Two qubits with YY coupling, and two modes with transverse coupling

With Pauli matrices X, Y, Z and untruncated oscillators a and b, in units of a's quantum,
H = 0.5(Z₁ + Z₂) + Y₁Y₂ + a†a + 0.5b†b + 0.3X₂(a + a†) + 0.6(X₁ + X₂)(b + b†).
Bound the ground energy E from below, by sums of squares and by constraints on the ground state's moments.

Bounds are rounded outwards (lower ones down, upper ones up). Gaps and percentages come from the printed numbers, unless stated otherwise.

H is real and commutes with Z₁Z₂(−1)^(a†a + b†b). A Ritz state with up to 25 quanta gives E ≤ −3.1467057, which is S ≈ 1.73 below the uncoupled level at −1.414. Dropping the squares A†A with A = 0.3X₂ + a and 0.5A†A with A = 1.2(X₁ + X₂) + b leaves −1.53 + 0.5(Z₁ + Z₂) − 1.44X₁X₂ + Y₁Y₂, so E ≥ −4.1670, a gap of 0.59 S.

Any other squares A†A may be dropped too, if what remains acts on the qubits alone. Letting A combine a, a†, b, b† and qubit operators of the same symmetry gives −3.2966, closing 85% of that gap. Further terms in A, the best pair first, with the runners-up in brackets:
Z₁Z₂b and Z₁Z₂b†: −3.1933, 95% closed (in their place, the pair with Y₁Y₂b would reach about −3.1951 and that with Z₂b −3.2682).
Y₁Y₂b and Y₁Y₂b†: −3.1882, 96% closed (in their place, the pair with X₁X₂b would reach about −3.1882 and that with Z₂b −3.1901).

Pruned and rounded, such a certificate is H = R + Σ Qᵢⱼvᵢ†vⱼ, with Q positive semidefinite and given by its lower triangle:
v = (X₂, iY₂, X₁Z₂, iY₁Z₂, iZ₁Y₂, a, b, b†, Z₁Z₂b, Z₁Z₂b†),
Q = [1; −0.239, 0.427; 0.018, −0.386, 0.412; 0.468, −0.003, −0.207, 1.073; 0.052, 0.032, −0.087, 0.418, 0.206; 0.3, 0, 0, 0, 0, 1; 0.234, −0.036, −0.01, 0.043, −0.011, 0, 0.082; 0.103, −0.036, 0.01, 0.043, −0.012, 0, 0.016, 0.024; 0.078, −0.025, −0.048, 0.551, 0.27, 0, −0.019, −0.014, 0.369; 0.079, 0.025, −0.048, 0.049, −0.007, 0, 0.014, 0.019, −0.016, 0.025].
Expanding reproduces H's terms with oscillators, for example:
X₂a: 0.3
X₁b: 0.551 + 0.049 = 0.6
X₂b: 0.234 + 0.103 + 0.27 − 0.007 = 0.6
a†a: 1
b†b: 0.082 + 0.024 + 0.369 + 0.025 = 0.5
iY₁b: 0.048 − 0.048 = 0
iY₂b: 0.036 − 0.036 = 0
X₁Z₂b: −0.01 + 0.01 = 0
iY₁Z₂b: −0.043 + 0.043 = 0
Z₁X₂b: −0.025 + 0.025 = 0
What remains is R = −3.167 + 0.022(Z₁ + Z₂) − 0.064(X₁X₂ − Y₁Y₂) + 0.066Z₁Z₂, whose lowest eigenvalue gives E ≥ −3.237. This short version closes 91% of the first gap.

Allowing every A that is linear in the oscillators is the same as minimizing ⟨H⟩ over moments of degree 2 with all ⟨A†A⟩ ≥ 0, and gives −3.1875. An eigenstate also has ⟨[H, O]⟩ = 0, which that optimum violates. Of the most violated cases, these four gain most, with shares from unrounded bounds:
[H, X₂b] = −0.6 − 0.6X₁X₂ − 0.5X₂b + iY₂b − 2iY₁Z₂b has the mean 0.15. Imposed alone, it closes 67% of what is left.
[H, X₁b] = −0.6 − 0.6X₁X₂ − 0.5X₁b + iY₁b − 2iZ₁Y₂b has the mean 0.14. Imposed alone, it closes 67% of what is left.
[H, Z₁X₂b] = −0.6Z₁ − 0.6iY₁X₂ − 0.5Z₁X₂b + iZ₁Y₂b − 1.2i(Y₁X₂b² + Y₁X₂b†b) has the mean −0.16. Imposed alone, it closes 23% of what is left.
[H, X₁Z₂b] = −0.6Z₂ − 0.6iX₁Y₂ − 0.5X₁Z₂b + iY₁Z₂b − 0.6i(X₁Y₂ab + X₁Y₂a†b) − 1.2i(X₁Y₂b² + X₁Y₂b†b) has the mean −0.16. Imposed alone, it closes 21% of what is left.
A ground state has ⟨O†[H, O]⟩ ≥ 0 as well, since O cannot lower its energy. The cases that limit the fourth moments are
O = a²: ⟨0.6X₂a†²a + 2a†²a²⟩ ≤ 0.
O = ab: ⟨0.6(X₁a†b†a + X₂a†b†a) + 0.3X₂a†b†b + 1.5a†b†ab⟩ ≤ 0.
O = b²: ⟨1.2(X₁b†²b + X₂b†²b) + b†²b²⟩ ≤ 0.

In the table O runs over the products whose commutator fits the degree, and ⟨Oᵢ†[H, Oⱼ]⟩ is a positive matrix.
constraints | moments | lower bound | gap/S | time
degree 2: squares | 65 | −3.1875 | 0.024 | 20 ms
and [H, O] | 65 | −3.1492 | 0.0014 | 20 ms
and O†[H, O] | 65 | −3.1485 | 0.0010 | 70 ms
degree 4: squares alone | 291 | −3.1875 | 0.024 | 0.3 s
and O†[H, O] for O = a², ab, b² | 291 | −3.1534 | 0.0039 | 0.2 s
and [H, O] | 291 | −3.14725 | 3.1e-4 | 0.3 s
and O†[H, O] | 291 | −3.1467102* | 2.6e-6 | 2 s
*Proved, but the solver was too inaccurate to tell whether these constraints give more.
Squares of degree 4 alone gain nothing, as their quartic terms cannot cancel. The solver's residuals are bounded with the ground state's ‖aᵏψ‖ ≤ 0.3ᵏ and ‖bᵏψ‖ ≤ 2.4ᵏ, which follow from taking those powers for O. Maximizing ⟨H⟩ under the last row's constraints gives E ≤ −3.146670 with no trial state.

With ⟨H⟩ held below the Ritz bound, the sixth row encloses these moments of the equal mixture of ground states:
moment | first row's optimum (uncertified) | proved
⟨Z₁⟩ | −0.186 | [−0.184, −0.181]
⟨Z₂⟩ | −0.177 | [−0.175, −0.171]
⟨Y₁Y₂⟩ | −0.210 | [−0.180, −0.176]
⟨X₂a⟩ | −0.281 | [−0.284, −0.282]
⟨X₁b⟩ | −2.217 | [−2.25, −2.23]
⟨X₂b⟩ | −2.221 | [−2.26, −2.23]
⟨a²⟩ | 0.084 | [0.0846, 0.0850]
⟨a†a⟩ | 0.083 | [0.0837, 0.0847]
⟨b†b⟩ | 5.231 | [5.31, 5.39]